A relativistic kinetic energy with a quartic potential in three dimensions

(a) A particle in three dimensions has H = √(p² + M²) + V with M = 1 and V = r⁴/4 (ħ = c = 1). Enclose its lowest energy E₀.
(b) Enclose its lowest energy E₀ with angular momentum ℓ = 2. The rest is as in (a).

Bounds are rounded outwards (lower ones down, upper ones up), and Kato's constant is rounded down. Gaps and percentages come from the rounded numbers as printed.

(a) As e^(−t|p|) preserves positivity, Barta's |p| ≥ (|p|φ)/φ holds for φ > 0. On the Poisson kernel b(b² + r²)^(−2), and on its integral over b, |p| acts as −∂/∂b. By Cauchy–Schwarz, √(p² + M²) ≥ k|p| + M√(1 − k²) for 0 ≤ k ≤ 1.

Kato's inequality has the constant 2/π > 5/8 here, so |p| ≥ (5/8)/r. With k = 3/5 and U = V + (3/5)((5/8)/r),
  r(U − 1/2) = r⁵/4 − r/2 + 3/8 = r(r − 2/3)²(r²/4 + r/3 + 1/3) + (8/27)(r − 9/8)² + r/54 ≥ 0
so E₀ ≥ 1/2 + 4/5 = 13/10 = 1.3.

φ = (1 + r²)^(−1) gives |p| ≥ 2/(1 + r²). With k = 4/5 and U = V + (4/5)(2/(1 + r²)),
  (r² + 1)(U − 26/25) = r⁶/4 + r⁴/4 − 26r²/25 + 14/25 = (r² − 4/5)²(r²/4 + 1/4) + (2/5)(r² − 1)² ≥ 0
so E₀ ≥ 26/25 + 3/5 = 41/25 = 1.64.

φ = (9/4 + r²)^(−2) gives |p| ≥ (9/2 − 2r²/3)/(9/4 + r²). With k = 4/5 and U = V + (4/5)((9/2 − 2r²/3)/(9/4 + r²)),
  (4r² + 9)(U − 7/6) = r⁶ + 9r⁴/4 − 34r²/5 + 39/10 = (r² − 1)²(r² + 39/10) + 7r⁴/20 ≥ 0
so E₀ ≥ 7/6 + 3/5 = 53/30 > 1.766.

Upper bound. The state ψ = e^(−a²r²/2) has ⟨H⟩ ≤ √(3a²/2 + 1) + 15/(16a⁴), by concavity of the root. That is least near a = 1.29, and a = 4/3 gives E₀ ≤ √33/3 + 1215/4096 < 2.212.

So 1.766 ≤ E₀ ≤ 2.212, a gap of 39% of the height above M + min V (1.13). Numerically (uncertified) E₀ ≈ 2.1321. On the same scale the lower bounds 1.300, 1.640 and 1.766 miss it by 74%, 44% and 32%, and the upper by 7.1%.

(b) Writing ψ = r²Yf(r), with Y a spherical harmonic, makes f a radial function in 7 dimensions, on which |p| acts as it does there. On the Poisson kernel b(b² + r²)^(−4), and on its integral over b, |p| acts as −∂/∂b.

Kato's inequality has the constant 8/π > 5/2 here, so |p| ≥ (5/2)/r. With k = 12/13 and U = V + (12/13)((5/2)/r),
  r(U − 29/12) = r⁵/4 − 29r/12 + 30/13 = r(r − 7/6)²(r²/4 + 7r/12 + 49/48) + (343/216)(r − 6/5)² + 43r/8640 + 41/1950 ≥ 0
so E₀ ≥ 29/12 + 5/13 = 437/156 > 2.80.

φ = (1 + r²)^(−3) gives |p| ≥ 6/(1 + r²). With k = 12/13 and U = V + (12/13)(6/(1 + r²)),
  (r² + 1)(U − 11/4) = r⁶/4 + r⁴/4 − 11r²/4 + 145/52 = (1/4)r²(r² − 3/2)² + (r² − 53/32)² + 603/13312 ≥ 0
so E₀ ≥ 11/4 + 5/13 = 163/52 > 3.13.

φ = (9/4 + r²)^(−4) gives |p| ≥ (21/2 − 2r²/3)/(9/4 + r²). With k = 12/13 and U = V + (12/13)((21/2 − 2r²/3)/(9/4 + r²)),
  (4r² + 9)(U − 23/8) = r⁶ + 9r⁴/4 − 363r²/26 + 1341/104 = (r² − 3/2)²(r² + 2393/468) + (16/117)(r² − 51/16)² ≥ 0
so E₀ ≥ 23/8 + 5/13 = 339/104 > 3.25.

Upper bound. The state f = e^(−a²r²/2) has ⟨H⟩ ≤ √(7a²/2 + 1) + 63/(16a⁴), by concavity of the root. That is least near a = 1.55, and a = 3/2 gives E₀ ≤ √142/4 + 7/9 < 3.76.

So 3.25 ≤ E₀ ≤ 3.76, a gap of 19% of the height above M + min V (2.66). Numerically (uncertified) E₀ ≈ 3.659. On the same scale the lower bounds 2.80, 3.13 and 3.25 miss it by 32%, 20% and 15%, and the upper by 3.8%.